A bulk donor with Rashba coupling, in an in-plane Zeeman field

In effective atomic units, H = ½p² + (σ_xp_y − σ_yp_x) − 0.05σ_x − 1/r, with Pauli matrices σ. Enclose E, the lowest level with odd parity under x → −x combined with σ_x and even parity in z, in the 3D continuum.

Bounds, including intermediate ones, are rounded outwards (lower ones down, upper ones up). Gaps and percentages come from the printed numbers.

Without the attraction, H₀ has the lowest band ½p² − √((p_y − 0.05)² + p_x²). At its minimum the spin lies along the field, and the energy is E₀ = −1²/2 − 0.05 = −0.55. Below, a label (m, spin) stands for its normalized projection on the mirror sector, so that m = 0 with ↑ has the spinor (|↑⟩ − |↓⟩)/√2.

Absorbing the coupling into a matrix gauge field costs at most (1 + 1)/2, so the diamagnetic inequality gives E ≥ −0.5 − 1 − 0.05 = −1.55. Giving 0.245p² to the attraction puts its lowest level in this sector, n = 1, at −0.5/0.49. Then the band of H₀ − 0.245p² starts at −1²/1.02 − 0.05 ≥ −1.0304. Together, E ≥ −2.0509. From above, the trial function e^(−λr) with nℓ, m, spin = 1s, 0, ↑ has ⟨H⟩ = 0.5λ² − λ + 0.05, and λ = 1 gives E ≤ −0.45.

To prove E ≥ ε, show that H − ε has no negative eigenvalue. For a share t of the kinetic energy, write H − ε = [t(p² + λ²)/2 − 1/r] + W. The bracket is diagonal in the Sturmians, which are Coulomb functions with the common exponent λ and ⟨1/r⟩ = 1. Its entries are tλn − 1, with n = radial nodes + ℓ + 1, so only the first few are negative. If W ≥ 0, then W ≥ WP(PWP)⁻¹PW for any projector P (Aronszajn), and with P on a few Sturmians that leaves a finite matrix. For one function φ, with w = ⟨s, Wφ⟩ on each Sturmian s, the determinant changes sign, so that one negative eigenvalue is lifted, if ⟨φ, Wφ⟩ + Σw²/(tλn − 1) < 0. Sturmians left out of a table have w = 0.

Take t = 0.39, λ = 1.8 and ε = −1.51. Then the band of H₀ − 0.195p² starts at −1²/1.22 − 0.05 ≥ −0.86968. That is at least ε + tλ²/2 = −0.8782, so W ≥ 0. For the single Sturmian φ with nℓ, m, spin = 1s, 0, ↑,
  Wφ = [1.098/r − 0.11 + (σ_xp_y − σ_yp_x) − 0.05σ_x]φ.
The table has each operator's element between s and φ at λ = 1. By scaling, w is their sum with the weights −0.11/1.8 ≈ −0.061111, 1 and −0.05/1.8 ≈ −0.027778, plus 1.098 for s = φ.
s (nℓ, m, spin) | overlap | σ_xp_y − σ_yp_x | σ_x | w | tλn − 1 | w²/(tλn − 1)
1s, 0, ↑ | 1 | 0 | −1 | 1.065 | −0.298 | −3.806
2s, 0, ↑ | −√2/2 | 0 | √2/2 | 0.02357 | 0.404 | 0.0014
2p, 1, ↓ | 0 | −1 | 0 | −1.000 | 0.404 | 2.475
The last column and ⟨φ, Wφ⟩ = 1.065 add up to −0.26 < 0. That lifts the bracket's only negative entry, so E ≥ −1.51.

A mixture φ = Σ c·s does better, at t = 0.38, λ = 1.5 and ε = −1.295. Then the band of H₀ − 0.19p² starts at −1²/1.24 − 0.05 = −531/620. That covers ε + tλ²/2 = −0.8675. With ⟨X⟩ for ⟨s, Xφ⟩ at λ = 1.5,
  w = ⟨s, Wφ⟩ = 0.93·n·c + 0.17⟨1⟩ + ⟨σ_xp_y − σ_yp_x⟩ − 0.05⟨σ_x⟩.
s (nℓ, m, spin) | c | ⟨1⟩ | ⟨σ_xp_y − σ_yp_x⟩ | ⟨σ_x⟩ | w | tλn − 1 | w²/(tλn − 1)
1s, 0, ↑ | 20 | 12.862 | −8.0000 | −12.862 | 13.430 | −0.43 | −419.45
2s, 0, ↑ | 1 | −8.09476 | 0 | 8.09476 | 0.079153 | 0.14 | 0.0448
2p, 1, ↑ | 0 | 0 | 0 | 10.6667 | −0.53334 | 0.14 | 2.03
2p, 1, ↓ | 8 | 10.667 | −20.000 | 0 | −3.3066 | 0.14 | 78.097
3s, 0, ↑ | 0 | −0.81650 | 4.6188 | 0.81650 | 4.4392 | 0.71 | 27.756
3p, 1, ↑ | 0 | 0 | 0 | −5.3333 | 0.26667 | 0.71 | 0.100
3p, 1, ↓ | 0 | −5.3333 | −1.4142 | 0 | −2.3209 | 0.71 | 7.5867
3d, 0, ↑ | 0 | 0 | −6.5320 | 0 | −6.5320 | 0.71 | 60.094
Here Σ cw = 242.2 and the last column sums to −243.7. Their total is negative, so E ≥ −1.295.

Now P takes all Sturmians with n ≤ N. The upper bound is Rayleigh–Ritz's in the same shells, with its own λ, and both are checked in interval arithmetic.
N | functions | λ | t | lower | upper | gap/binding | seconds, given λ
1 | 1 | 1.7 | 0.41 | −1.49 | −0.45 | 1.6 | 0.009
2 | 4 | 1.6 | 0.35 | −1.30 | −1.09 | 0.33 | 0.009
3 | 10 | 1.6 | 0.328 | −1.217 | −1.168 | 0.076 | 0.01
5 | 35 | 1.6 | 0.319 | −1.19454 | −1.19284 | 0.0026 | 0.02
7 | 84 | 1.6 | 0.319 | −1.193771 | −1.193721 | 7.8e-5 | 0.03
10 | 220 | 1.6 | 0.31 | −1.19374905 | −1.19374884 | 3.3e-7 | 0.07
The binding energy obeys 0.64374884 ≤ E₀ − E ≤ 0.64374905, and relative gaps use its lower end. The earlier lower bounds fall short of the best upper one by 55% (diamagnetic inequality), 133% (shared kinetic energy), 49% (one-function projection) and 16% (mixture).

Perturbation theory from −1/2 adds 0.05 at first order, and −1 (ℓ = 1) at second order. Its total, −1.450, is below the best lower bound by 40% of the binding energy.

Keeping only the lowest angular momenta, at N = 7 and the same λ, with t searched afresh:
max ℓ | its weight in ψ at N = 10 (uncertified) | lower | upper
0 | 0.5658 | −1.48 | −0.44
1 | 0.3736 | −1.273 | −1.123
2 | 0.0474 | −1.213 | −1.178
3 | 0.0113 | −1.1966 | −1.1914
4 | 0.0015 | −1.19421 | −1.19328

The best Ritz function's moments (uncertified), with the first trial's in brackets, are ⟨1/r⟩ ≈ 1.18 (1.00), ⟨r⟩ ≈ 1.23 (1.50), ⟨σ_xp_y − σ_yp_x⟩ ≈ −1.26 (0) and ⟨σ_x⟩ ≈ −0.550 (−1.00).

Other levels, bounded the same way:
sector | level | lower | upper | level − E ≥ | ≤
even mirror parity, even in z | 1 | −1.25620 | −1.25616 | −0.06246 | −0.06241
even mirror parity, odd in z | 1 | −0.72925 | −0.72907 | 0.46449 | 0.46468
odd mirror parity, odd in z | 1 | −0.69112 | −0.69044 | 0.50262 | 0.50331

The sector's lowest level of H + gσ_x is concave in g, and its slope is the mean ⟨σ_x⟩. So the chords between lower bounds at ±g and E ≤ −1.19374884 enclose that mean.
g | lower at g | lower at −g | mean ≥ | ≤
0.01 | −1.19933527 | −1.18833984 | −0.559 | −0.540
0.002 | −1.19485244 | −1.19265274 | −0.5518 | −0.5480
0.0002 | −1.19385908 | −1.19363910 | −0.5512 | −0.5487